Free energy of the hard-core lattice gas on the king's-move lattice

The infinite king's-move lattice has a site at each integer (x,y). Bonds join sites that differ by (1,0), (0,1), (1,−1) or (1,1). Each site holds n = 0 or 1 particles. The Boltzmann weight has a factor (1 − nᵢnⱼ) for each bond and 5^nᵢ for each site. Bound κ = lim Z^(1/N), where Z sums these weights on a rectangle of N sites with free boundaries. The free energy per site is −kT ln κ.

Bounds are rounded outwards (lower ones down, upper ones up). Gaps and percentages come from the printed numbers.

Let λₙ and μₙ be the growth factors of Z per row on an open strip and on a cylinder, with rows of n sites. Building Z column by column instead uses a matrix S that is symmetric, because the weights are mirror symmetric. Rayleigh's principle for S, with half of a strip as trial vector, gives κ^(n−m) ≥ λₙ/λₘ for odd m < n, and tr Sⁿ gives κⁿ ≤ μₙ for even n (Calkin–Wilf).

Each growth factor is the top eigenvalue of a transfer matrix T. Rows equivalent under spatial symmetry form one class, as do those joined by a slash, which continue alike. Entry (i, j) sums the weights of all rows of class j that can follow one of class i. Rows that are forbidden, or that nothing can follow, are left out.

Strip of 1, on 0, 1: T = [1 5; 1 0], so λ₁ = (1 + √21)/2 ≈ 2.7913.
Strip of 2, on 00, 01: T = [1 10; 1 0], so λ₂ = (1 + √41)/2 ≈ 3.7016. Closing it changes nothing, so μ₂ = λ₂.
Strip of 3, on 000, 001, 010/101: T = [1 10 30; 1 5 0; 1 0 0] has the characteristic factor x³ − 6x² − 35x + 150, so λ₃ ≈ 8.0325.
Cylinder of 3, on 000, 001: T = [1 15; 1 0], so μ₃ = (1 + √61)/2 ≈ 4.4051.
Strip of 4, on 0000, 0001, 0010, 0101/1001: T = [1 10 10 75; 1 5 5 0; 1 5 0 0; 1 0 0 0] maps (36, 10, 7, 3) to (431, 121, 86, 36), so 431/36 ≤ λ₄ ≤ 86/7. Numerically, λ₄ ≈ 12.060.
Cylinder of 4, on 0000, 0001, 0101: T = [1 20 50; 1 5 0; 1 0 0], so μ₄ = 10.
Strip of 5, on 00000, 00001, 00010, 00100, 00101, 01001/01010/10101, 10001: T = [1 10 10 5 50 200 25; 1 5 5 5 25 0 0; 1 5 5 0 0 0 0; 1 10 0 0 0 0 25; 1 5 0 0 0 0 0; 1 0 0 0 0 0 0; 1 0 0 5 0 0 0] maps (165, 52, 23, 47, 18, 7, 17) to (3875, 1225, 540, 1110, 425, 165, 400), so 540/23 ≤ λ₅ ≤ 1110/47. Numerically, λ₅ ≈ 23.549.
Strip of 6, on 000000, 000001, 000010, 000100, 000101, 001001/001010, 010001, 010010/010101/100101, 100001: T = [1 10 10 10 50 100 50 525 25; 1 5 5 10 25 50 0 0 0; 1 5 5 5 25 0 0 0 0; 1 10 5 0 0 0 25 0 25; 1 5 5 0 0 0 0 0 0; 1 5 0 0 0 0 0 0 0; 1 0 0 5 0 0 0 0 0; 1 0 0 0 0 0 0 0 0; 1 0 0 10 0 0 0 0 0] maps (110, 32, 19, 24, 10, 7, 6, 3, 9) to (4160, 1205, 735, 900, 365, 270, 230, 110, 350), so 365/10 ≤ λ₆ ≤ 350/9. Numerically, λ₆ ≈ 37.718.
Cylinder of 6, on 000000, 000001, 000101, 001001/010101: T = [1 30 150 325; 1 15 25 0; 1 5 0 0; 1 0 0 0] maps (115, 23, 8, 4) to (3305, 660, 230, 115), so 660/23 ≤ μ₆ ≤ 115/4. Numerically, μ₆ ≈ 28.727.
Cylinder of 8, on 00000000, 00000001, 00000101, 00001001, 00010001, 00010101, 00100101/01010101: T = [1 40 200 200 100 1000 2250; 1 25 75 50 25 125 0; 1 15 25 0 0 0 0; 1 10 0 0 0 0 0; 1 10 0 0 25 0 0; 1 5 0 0 0 0 0; 1 0 0 0 0 0 0] maps (255, 51, 17, 9, 13, 6, 3) to (21545, 4330, 1445, 765, 1090, 510, 255), so 1090/13 ≤ μ₈ ≤ 255/3. Numerically, μ₈ ≈ 84.803.

Each eigenvalue lies between a Rayleigh quotient and the largest ratio (Tv)ᵢ/vᵢ of a positive vector (Collatz–Wielandt), and what follows uses those enclosures unrounded, or the exact values. The table skips some odd n, takes the best m, and gives the least gap so far in ln κ over the estimated entropy, Δ ≈ 0.26 per site.
n | m | κ ≥ | κ ≤ | gap/Δ | time
2 | 1 | 1.3261 | 1.9240 | 143% | <0.01 s
3 | 1 | 1.6963 | – | 48% | <0.01 s
4 | 1 | 1.6287 | 1.7783 | 18% | <0.01 s
5 | 3 | 1.7122 | – | 15% | <0.01 s
6 | 1 | 1.6832 | 1.7501 | 8.4% | <0.01 s
8 | 3 | 1.7055 | 1.7421 | 6.7% | <0.01 s
10 | 5 | 1.7187 | 1.7393 | 4.6% | 0.01 s
12 | 7 | 1.7266 | 1.7383 | 2.6% | 0.02 s
14 | 9 | 1.7312 | 1.7378 | 1.5% | 0.1 s
15 | 13 | 1.7356 | – | 0.49% | 0.07 s
16 | 11 | 1.73391 | 1.73761 | 0.45% | 0.9 s

Parity matters here: λ₃/λ₂ = 2.170 exceeds κ and μ₃^(1/3) = 1.639 is below κ. The trial vector may also weight the states 0, 1 along each side of the strip: (4, 1) lifts √(λ₃/λ₁) from 1.6963 to 1.7320, and (4, 1) lifts √(λ₅/λ₃) from 1.71221 to 1.73709.

Altogether 1.73709 ≤ κ ≤ 1.73761, so 0.55221 ≤ ln κ ≤ 0.55252. Averaging each interaction independently, like Pauling, gives κ ≈ 6 × (11/36)² × 121/1296 = 0.052301, whose logarithm lies 1347% of Δ below the lower bound.